Bounds on the magnetization curve of the spin-1 Heisenberg antiferromagnet on the kagome lattice

Spins 1 sit on the infinite kagome lattice (3.6.3.6). Its 2D cell has three sites (A1 to A3), and A2(0,1) is A2 shifted by (0,1) cells. Each cell's six bonds are equivalent, with J = 1: A1–A2, A1–A2(0,1), A1–A3, A1–A3(−1,1), A2–A3, A2–A3(−1,0).
H = Σ J Sᵢ·Sⱼ − h Σ Sᶻᵢ counts each bond once, with ħ = 1. Bound the ground-state energy per site e at every h ≥ 0, and the field h* at which all spins become polarized.

Decimal bounds and ranges are rounded outwards (lower ends down, upper ends up). Gaps come from the rounded bounds.

Let c be the mean of ⟨S·S⟩ over the bonds, and m that of ⟨Sᶻ⟩. Then e = 2c − hm. A piece with total spin T has Tᶻ ≤ T, so any rising line under its levels, plotted against T, is an operator inequality in Tᶻ. Averaged over the piece's symmetry copies, it holds for these means in any state. S₁, S₂, … are a piece's spins as listed, and a sum of spins shares its letter with its quantum number.

The bond A1–A2 has levels −2, −1, 1 at T = 0, 1, 2, so c ≥ max[−2, 2m − 2, 4m − 3].
(a) On the triangle {A1, A2, A3}, T = S₁+S₂+S₃ gives S₁·S₂ + S₁·S₃ + S₂·S₃ = (1/2)T(T+1) − 3. Its lowest level for each T is −3, −2, 0, 3 at T = 0, 1, 2, 3, and Tᶻ averages to 3m. So
  3c ≥ max[−3, 3m − 3, 6m − 4, 9m − 6].
(b) On the bow tie {A1, A2, A3, A2(0,1), A3(−1,1)}, K = S₂+S₃, L = S₄+S₅, M = K+L and T = S₁+M give 2S₁·M + S₄·S₅ + S₂·S₃ = T(T+1) − M(M+1) + (1/2)L(L+1) + (1/2)K(K+1) − 6. Its lowest level for each T is −7, −8, −8, −8, 0, 10 at T = 0, 1, 2, 3, 4, 5, and Tᶻ averages to 5m. So
  10c ≥ max[−8, 40m − 32, 50m − 40].

Minimizing e under these, with c ≤ 1 and |m| ≤ 1, gives a broken line:
h | optimal c | optimal m | e ≥
0 to 2 | −4/5 | 1/5 | −8/5 − (1/5)h
2 to 4 | −2/3 | 1/3 | −4/3 − (1/3)h
4 to 6 | 0 | 2/3 | −(2/3)h
above 6 | 1 | 1 | 2 − h
As e is concave in h, and its slope is at least −1, only the corners need proof, each by a positive combination of the inequalities:
  h = 0: e = 2c ≥ −8/5
  h = 2: e = 2(c − m) ≥ −2
  h = 4: e = 2(c − 2m) ≥ −8/3
  h = 6: e = 2(c − 3m) ≥ −4

Trial states give upper bounds. In the cone state the spins have azimuth 0° at A1, 120° at A2, 240° at A3 in every cell, and one polar angle θ. So e ≤ −sin²θ + 2 cos²θ − h cos θ, which is least at cos θ = (1/6)h, up to 1.
State 1 has A1 down and the rest up: c = −1/3 and m = 1/3, so e ≤ −2/3 − (1/3)h.
State 2 has all spins up: c = 1 and m = 1, so e ≤ 2 − h.

The pieces are added one at a time below. Gaps are relative to 1.000, the size of the trial energy at h = 0. The last column is what the inequalities allow once e is at most the trial energy, before that is rounded.
h | e ≥ from bonds | with (a) | with (b) | e ≤ | gap | m over its saturated value
0 | −4.000 | −2.000 | −1.600 | −1.000 (cone) | 60% | ≤ 0.42
1 | −4.000 | −2.000 | −1.800 | −1.083 (cone) | 72% | ≤ 0.53
2 | −4.000 | −2.000 | −2.000 | −1.333 (state 1) | 67% | ≤ 0.67
3 | −4.000 | −2.334 | −2.334 | −1.750 (cone) | 58% | 0.05 to 0.75
4 | −4.000 | −2.667 | −2.667 | −2.333 (cone) | 33% | 0.18 to 0.84
5 | −4.500 | −3.334 | −3.334 | −3.083 (cone) | 25% | 0.41 to 0.92

Above h = 6 the lower bound equals the polarized state's energy, so h* ≤ 6. The cone is lower than that state up to h = 6. So h* = 6 exactly.